Two strictly correlated electrons in a triple dot

In continuous three-dimensional space, the density ρ is a sum of normalized Gaussians ∝ exp(−a|r − R|²) with centres R on the z axis: weight 0.25 with a = 1 at z = 0, weight 1.5 with a = 1 at z = 1.5 and weight 0.25 with a = 4 at z = 4. At distance d the two electrons repel with 1/d. V is the least mean repulsion of any plan, a joint distribution of their positions with density ρ.

Bounds on V are rounded outwards (lower ones down, upper ones up). Percentages come from the printed numbers.

Let s be the distance from the z axis. Each electron has ⟨z⟩ = 1.625, a variance of 1.50 in z, and ⟨s²⟩ = 0.906. The mean d² is at most about 4(1.50 + 0.906), which would need a fixed centre of mass. As 1/d is falling and convex in d², V ≥ 0.322, which misses by 12% of V (in percentages, the best upper bound below stands for V). Independent electrons would repel by 0.677 (uncertified).

Putting them on opposite sides of the axis keeps ρ and maximizes d² = (z − z′)² + (s + s′)², which leaves a transport problem in the half-plane of (z, s). On a mesh, a plan that pairs cells gives an upper bound. A bilinear Kantorovich potential with u(r) + u(r′) ≤ 1/d everywhere gives V ≥ ∫ρu. Both allow for the curvature of 1/d, at most 2/d³, inside the cells, and for the density beyond the mesh.
cells | V ≥ | V ≤ | gap/V | time
18×6 | 0.318 | 0.372 | 15% | 0.1 s
30×10 | 0.3563 | 0.3679 | 3.2% | 0.2 s
48×16 | 0.3633 | 0.3667 | 0.93% | 2 s
72×24 | 0.36501 | 0.36620 | 0.33% | 15 s
108×36 | 0.36553 | 0.36602 | 0.13% | 170 s

Moving the dots, with their shapes fixed (72×24 cells):
centres | V ≥ | V ≤
0, 0.375, 1 | 0.4574 | 0.4591
0, 0.75, 2 | 0.4246 | 0.4262
0, 2.25, 6 | 0.3240 | 0.3252

The rest is uncertified, from the finest mesh. For an electron at a given z, the table has the density per unit length, the mean number to its left, its partner's mean position and distance, u on and off the axis, and half the Hartree potential on the axis, which an independent partner would give. Only the potentials' slopes are comparable.
z | per length | number to the left | partner's z | distance | u, s = 0 | u, s = 0.8 | ½v_H
−0.5 | 0.13 | 0.06 | 2.0 | 2.8 | 0.100 | 0.077 | 0.53
0 | 0.23 | 0.15 | 2.2 | 2.7 | 0.169 | 0.138 | 0.66
0.5 | 0.42 | 0.31 | 2.6 | 2.7 | 0.226 | 0.198 | 0.80
1 | 0.71 | 0.59 | 2.8 | 2.8 | 0.276 | 0.250 | 0.93
1.5 | 0.86 | 1.00 | 2.1 | 2.7 | 0.327 | 0.274 | 0.98
2 | 0.66 | 1.39 | 0.4 | 2.6 | 0.295 | 0.246 | 0.91
2.5 | 0.31 | 1.63 | 0.5 | 2.6 | 0.229 | 0.192 | 0.77
3 | 0.09 | 1.73 | 0.7 | 2.8 | 0.162 | 0.134 | 0.65
3.5 | 0.12 | 1.77 | 0.7 | 3.1 | 0.106 | 0.083 | 0.62
4 | 0.28 | 1.87 | 1.0 | 3.1 | 0.056 | 0.035 | 0.61

The plan has a correlation coefficient of −0.46 along the axis and −0.82 across it. Its mean d² is 7.678, against the limit of 9.62, and d has mean 2.758 and spread 0.27. With 0.43 electrons below z = 0.75, both lie on one side of it with probability 0.57; the least possible is 0.57, and independence gives 0.66.